Casimir bounds for Mn₈Ni₆ as a tetrakis hexahedron

Sites 1, 3, 5, 8, 11, 13 are Ni²⁺ (s = 1); sites 2, 4, 6, 7, 9, 10, 12, 14 are Mn²⁺ (s = 5/2). H = Σ J Sᵢ·Sⱼ over 36 bonds (model values, cm⁻¹):
J = 8 on the path 1–2–…–6, the path 10–11–…–14, 1–4, 1–6, 1–7, 2–13, 3–10, 3–12, 5–9, 5–10, 6–8, 7–8, 7–13, 8–9, 8–14, 9–11, 11–14
J = 3 on 2–4, 2–7, 2–12, 4–6, 4–10, 6–7, 6–9, 7–14, 9–10, 9–14, 10–12, 12–14
Bound E₀, the lowest of its 1.2×10⁹ energies, by splitting H into solvable pieces.

Bounds are rounded outwards (lower ones down, upper ones up). Gaps, the slack and its shares come from the printed numbers.

If H is a sum of pieces, E₀ is at least the sum of their lowest eigenvalues. S(A) sums the spins on the sites A, so S(A)² = Σ s(s+1) + 2Σ Sᵢ·Sⱼ. Two such spins of sizes a and b, coupled to c (written a ⊗ b → c), have S(A)·S(B) = [c(c+1) − a(a+1) − b(b+1)]/2. Images are under the 48 symmetries generated by (3 13)(4 7)(5 8)(10 14), (2 4 6 7)(3 5 8 13)(9 14 12 10) and (1 3)(6 10)(7 12)(8 11).

Minimizing each bond, E₀ ≥ −24×8×1×(5/2 + 1) − 12×3×(5/2)×(5/2 + 1) = −987. That would need S₂·S(1,3,4,7,12,13) = −3×3.5 − 3×8.75 = −36.75, below its minimum −28.75.

A star is a site with some of its neighbours. A linear program shares the couplings among stars:
  1.5 S₂·S(1,3,4,7,12,13) ≥ −1.5×(5/2)×(21/2 + 1) = −43.125 [8 images]
  6.5 S₁·S(2,4,6,7) ≥ −6.5×1×(10 + 1) = −71.5 [6 images]
Pairs in several pieces get their full J: 6.5 + 1.5 = 8 on 1–2; 2×1.5 = 3 on 2–4 (and pairs equivalent by symmetry). So E₀ ≥ −8×43.125 − 6×71.5 = −774. No weights do better: ⟨Sᵢ·Sⱼ⟩ = −2.75 on 1–2; −41/6 on 2–4 (and images) obeys all such inequalities at this energy. But it makes S(1,2,4)² = 19.5 + 2×(−2×2.75 − 41/6) = −31/6, below its minimum 0.

Adding triangles:
  5 S₁·S(2,4,6,7) ≥ −5×1×(10 + 1) = −55 [6 images]
  0.75 S(1,2,4)² ≥ 0 [24 images]
Pairs in several pieces get their full J: 5 + 2×1.5 = 8 on 1–2; 2×1.5 = 3 on 2–4 (and pairs equivalent by symmetry). Subtract the squares' s(s+1) terms, 18×2 + 36×8.75 = 351. So E₀ ≥ −6×55 − 351 = −681. Bicliques such as S(2,6)·S(1,4,7) gain nothing.

S(A)², S(B)² and S(A)·S(B) commute, so mixed pieces are solvable too, bonded or not:
  8 S₁·S(2,4,6,7) + 0.75 S(2,4,6,7)² is least at 1 ⊗ 5 → 4: 8×(−6) + 0.75×30 = −25.5 [6 images]
  −1.5 S₂·S₆ ≥ −1.5×(5/2)×(5/2) = −9.375 [12 images]
Pairs in several pieces get their full J: 2×1.5 = 3 on 2–4; 1.5 − 1.5 = 0 on 2–6 (and pairs equivalent by symmetry). Subtract the squares' s(s+1) terms, 18×8.75 = 157.5. So E₀ ≥ −6×25.5 − 12×9.375 − 157.5 = −423.

Any state's mean energy bounds E₀ from above. A collinear state with 2, 4, 6, 7, 9, 10, 12, 14 down frustrates 2–4, 2–7, 2–12, 4–6, 4–10, 6–7, 6–9, 7–14, 9–10, 9–14, 10–12, 12–14 and gives −24×20 + 12×18.75 = −255. In a coupled state Sᵢ acts as gᵢS(A) (projection theorem), with g = 1 at first. Joining A to B adds the energy K times the product S(A)·S(B), where K = Σ J gᵢgⱼ over the bonds between them:
  Align S(1,3,5,8,11,13) to 6: g = 1/6.
  Align S(2,6,10,14) to 10: g = 1/4.
  Align S(4,7,9,12) to 10: g = 1/4.
  S(2,6,10,14) with S(4,7,9,12), 10 ⊗ 10 → 10: product (110 − 110 − 110)/2 = −55, K = 12×3×(1/4)×(1/4) = 2.25, energy −123.75; g scales by 1/2 and 1/2.
  S(1,3,5,8,11,13) with S(2,4,6,7,9,10,12,14), 6 ⊗ 10 → 4: product (20 − 42 − 110)/2 = −66, K = 24×8×(1/8)×(1/6) = 4, energy −264.
So E₀ ≤ −123.75 − 264 = −387.75, with S = 4.

method | certified E₀ | relative gap to −406.75
36 bonds | ≥ −987.00 | 143%
+ 522 stars | ≥ −774.00 | 90%
+ 24 triangles | ≥ −681.00 | 67%
+ 54 bicliques | ≥ −681.00 | 67%
18 pieces as above | ≥ −423.00 | 4.0%
SDP, ⟨O†O⟩ ≥ 0 for O linear in the spins (7 moments, <0.1 s) | ≥ −571.01 | 40%
SDP, O quadratic (145 moments, 0.2 s) | ≥ −414.04 | 1.8%
collinear | ≤ −255.00 | 37%
coupled | ≤ −387.75 | 4.7%
matrix-product state (80 multiplets kept, S = 4, 10 s) | ≤ −406.75 | 0

Uncertified ⟨Sᵢ·Sⱼ⟩, averaged over images, in the matrix-product state (coupled state in brackets): −1.47 (−1.38) on 1–2, −3.47 (−3.44) on 2–4. The last split's slack, −406.75 + 423 = 16.25, divides among its pieces by how far their means in that state (from unrounded correlations) exceed their minima:
piece | mean | minimum | share with images
8 S₁·S(2,4,6,7) + 0.75 S(2,4,6,7)² | −23.72 | −25.5 | 66%
−1.5 S₂·S₆ | −8.91 | −9.375 | 34%